OHe⁹⁺ at a bond length of 0.1: a moment bootstrap for the energy, and which identities to add

An electron moves around two fixed nuclei on the z axis: A, of charge 8, at z = −0.05, and B, of charge 2, at z = 0.05. Its distances are a from A and b from B. E is the ground-state energy. In atomic units, without the constant Coulomb energy between A and B,
  H = −∇²/2 + V, with V = −8/a − 2/b.
A large variational calculation gives E ≈ −45.7273 (computed), and the continuum starts at 0. The task is to prove a lower bound without a basis set.

Use the prolate spheroidal coordinates λ = 10(a + b) and μ = 10(a − b), and let p = λ² − μ², so that λ ≥ 1, −1 ≤ μ ≤ 1 and V = 120μ/p − 200λ/p. The lowest state is unique and has no nodes, so it is a function of λ and μ. With Δ = ∇²,
  |∇λ|² = 400(λ² − 1)/p, |∇μ|² = 400(1 − μ²)/p, ∇λ·∇μ = 0, Δλ = 800λ/p, Δμ = −800μ/p.

Let ψ be the lowest state, ⟨X⟩ the mean of X with weight |ψ|², and g = ∇ ln ψ. For any function f, ⟨f(H − E)⟩ = 0, which after integrating by parts reads
  ⟨f|g|²/2 + f(V − E) − Δf/4⟩ = 0.
For any vector field Y, integrating by parts gives
  ⟨Y·g + div Y/2⟩ = 0,
where div(h∇v) = ∇h·∇v + hΔv. Here Y and ∇f must stay bounded near the charges, have no jumps, and grow at most like a power, so that no boundary term is left. The bootstrap keeps a few of these identities, forgets that they come from a wave function, and allows any probability distribution of the configuration and of g that satisfies them. The bound is the lowest energy of any allowed distribution. An identity that this distribution already satisfies can't improve it alone. One that it violates may not either, if other distributions tie with it. To prove a bound, add the identities with multipliers, so that f and Y become sums. Completing the square in g gives
  ⟨f(V − E) − Δf/4 + div Y/2 − |Y|²/(2f)⟩ ≤ 0, provided that f ≥ 0.
So if the function in these brackets is nowhere negative with E₀ in place of E, then (E − E₀)⟨f⟩ ≥ 0, and E ≥ E₀. “Proved” means that this was verified rigorously for all configurations by Bernstein subdivision. Proved bounds are rounded down, and the gaps and their percentages come from the bounds and E as printed. Limits are for ε → 0⁺, and a vanishing probability can still add to a mean that is large there. The distributions are rounded, so they meet even the kept identities only to within about 3% of their terms.

Each round scans a list of 28 simple identities for single additions, taking each f with its matching Y. It also looks for groups, by adding all the identities up to some degree and, if they gain, dropping the least useful in turn. It sets aside additions that gain too little, are numerically doubtful, or would bring more than 6 new identities or 17 in all. Of the rest it keeps the one with the largest estimate of ln(old gap/new gap)/(n + 1), even if another has a better bound. Here n is the number of identities added, and the gap is to the computed E. Any other additions shown are picked afterwards, and only if their bounds are worse and don't nearly tie. The tests on the distributions also come afterwards, and play no part in the choice.

Start with (1) and (2):
  (1) f = 1: ⟨|g|²⟩/2 + 120⟨μ/p⟩ − 200⟨λ/p⟩ − E = 0.
  (2) Y = ∇λ: ⟨∇λ·g⟩ + 400⟨λ/p⟩ = 0.
With f = 1 and Y = 0.8∇λ, E ≥ −128 is proved, which leaves a gap of 82 to the computed E.
The allowed distribution with the lowest energy is about this one (computed), which no wave function has:
  probability 1 at λ = 1/ε + 1, μ = 0 (far away, in the midplane), with g = −0.8∇λ
  probability 1.6ε at λ = 1, μ = ε − 1 (at A), with g = −0.8∇λ

Round 1. Some of the candidate identities, tested on this distribution with E = −128:
  (3) Y = ∇μ: ⟨∇μ·g⟩ − 400⟨μ/p⟩ = 0.
    Here the left side is 0 + 320 ≈ 320.
  (4) Y = μ∇μ: ⟨μ∇μ·g⟩ + 200⟨1/p⟩ − 600⟨μ²/p⟩ = 0.
    Here the left side is 0 + 160 − 480 ≈ −320.
  (5) f = μ: ⟨μ|g|²⟩/2 + 200⟨μ/p⟩ − 200⟨λμ/p⟩ + 120⟨μ²/p⟩ − E⟨μ⟩ = 0.
    Here the left side is 0 − 160 + 160 + 96 + 0 ≈ 96.
  (6) Y = μ∇λ: ⟨μ∇λ·g⟩ + 400⟨λμ/p⟩ = 0.
    Here the left side is 0 − 320 ≈ −320.
Adding identities to those kept so far would give (computed):
  (3) and (4): E ≥ −46.6
  (5) and (6): E ≥ −82.1
  (6): no gain (meaning under about 1% of what is left to gain)
  (3): E ≥ −50.0
  (4): E ≥ −65.6
Keep (3) and (4). With f = 1 and Y = 0.47∇λ + (0.304 − 0.047μ)∇μ, E ≥ −46.62 is proved, which leaves a gap of 0.89.
The allowed distribution with the lowest energy is about this one (computed), which no wave function has:
  probability 0.82 at λ = 2.52, μ = −0.5 (0.10 from A), with g = −0.47∇λ − 0.328∇μ
  probability 0.18 at λ = 2.5, μ = 1 (on the axis, 0.075 from B), with g = −0.47∇λ − 0.257∇μ

Round 2. Some of the candidate identities, tested on this distribution with E = −46.62:
  (7) Y = λ∇μ: ⟨λ∇μ·g⟩ − 400⟨λμ/p⟩ = 0.
    Here the left side is −33.3 + 33.5 ≈ 0.2.
  (8) Y = μ²∇μ: ⟨μ²∇μ·g⟩ + 400⟨μ/p⟩ − 800⟨μ³/p⟩ = 0.
    Here the left side is −3.3 − 13.2 − 14.0 ≈ −30.5.
  (9) Y = λ∇λ: ⟨λ∇λ·g⟩ + 600⟨λ²/p⟩ − 200⟨1/p⟩ = 0.
    Here the left side is −425 + 641 − 34 ≈ 182.
  (10) f = λ²: ⟨λ²|g|²⟩/2 + 200⟨1/p⟩ − 600⟨λ²/p⟩ − 200⟨λ³/p⟩ + 120⟨λ²μ/p⟩ − E⟨λ²⟩ = 0.
    Here the left side is 265 + 34 − 641 − 537 − 26 + 295 ≈ −610.
  (11) Y = λμ∇μ: ⟨λμ∇μ·g⟩ + 200⟨λ/p⟩ − 600⟨λμ²/p⟩ = 0.
    Here the left side is 17 + 85 − 102 ≈ 0.
Adding identities to those kept so far would give (computed):
  (7): no gain
  (8): E ≥ −46.40
  (11): no gain
  (8), (9) and (10): E ≥ −45.95
Keep (8), (9) and (10). Leaving one of them out would give, for example (computed):
  (9) and (10) alone: E ≥ −46.14
  (8) and (10) alone: E ≥ −46.40
With f = 1 + 0.0009λ² and Y = (0.4556 + 0.006λ)∇λ + (0.3078 − 0.0454μ − 0.0068μ²)∇μ, E ≥ −45.96 is proved, which leaves a gap of 0.23.
The allowed distribution with the lowest energy is about this one (computed), which no wave function has:
  probability 0.472 at λ = 1.94, μ = −0.15 (0.090 from A), with g = −0.466∇λ − 0.313∇μ
  probability 0.37 at λ = 5.9, μ = −1 (on the axis, 0.25 from A), with g = −0.476∇λ − 0.336∇μ
  probability 0.1 at λ = 2.1, μ = −1 (on the axis, 0.055 from A), with g = −0.466∇λ − 0.345∇μ
  probability 0.058 at λ = 1.9, μ = 1 (on the axis, 0.045 from B), with g = −0.465∇λ − 0.255∇μ

Round 3. Some of the candidate identities, tested on this distribution with E = −45.96:
  (5) as above.
    Here the left side is −21.2 − 7.4 + 24.1 + 7.8 − 22.2 ≈ −18.9.
  (6) as above.
    Here the left side is 88.0 − 48.3 ≈ 39.7.
  (12) f = λ: ⟨λ|g|²⟩/2 − 200⟨λ/p⟩ − 200⟨λ²/p⟩ + 120⟨λμ/p⟩ − E⟨λ⟩ = 0.
    Here the left side is 147 − 83 − 213 − 14 + 157 ≈ −6.
Adding identities to those kept so far would give (computed):
  (5) and (6): E ≥ −45.910
  (12): E ≥ −45.898
Keep (12). With f = 1 − 0.009λ + 0.0012λ² and Y = (0.4498 + 0.003λ)∇λ + (0.3028 − 0.0446μ − 0.0066μ²)∇μ, E ≥ −45.904 is proved, which leaves a gap of 0.18.
One more round was tried, but did not end in a better proved bound.

With 8 identities, the gap is 0.21% of the first one, and 0.39% of the binding energy.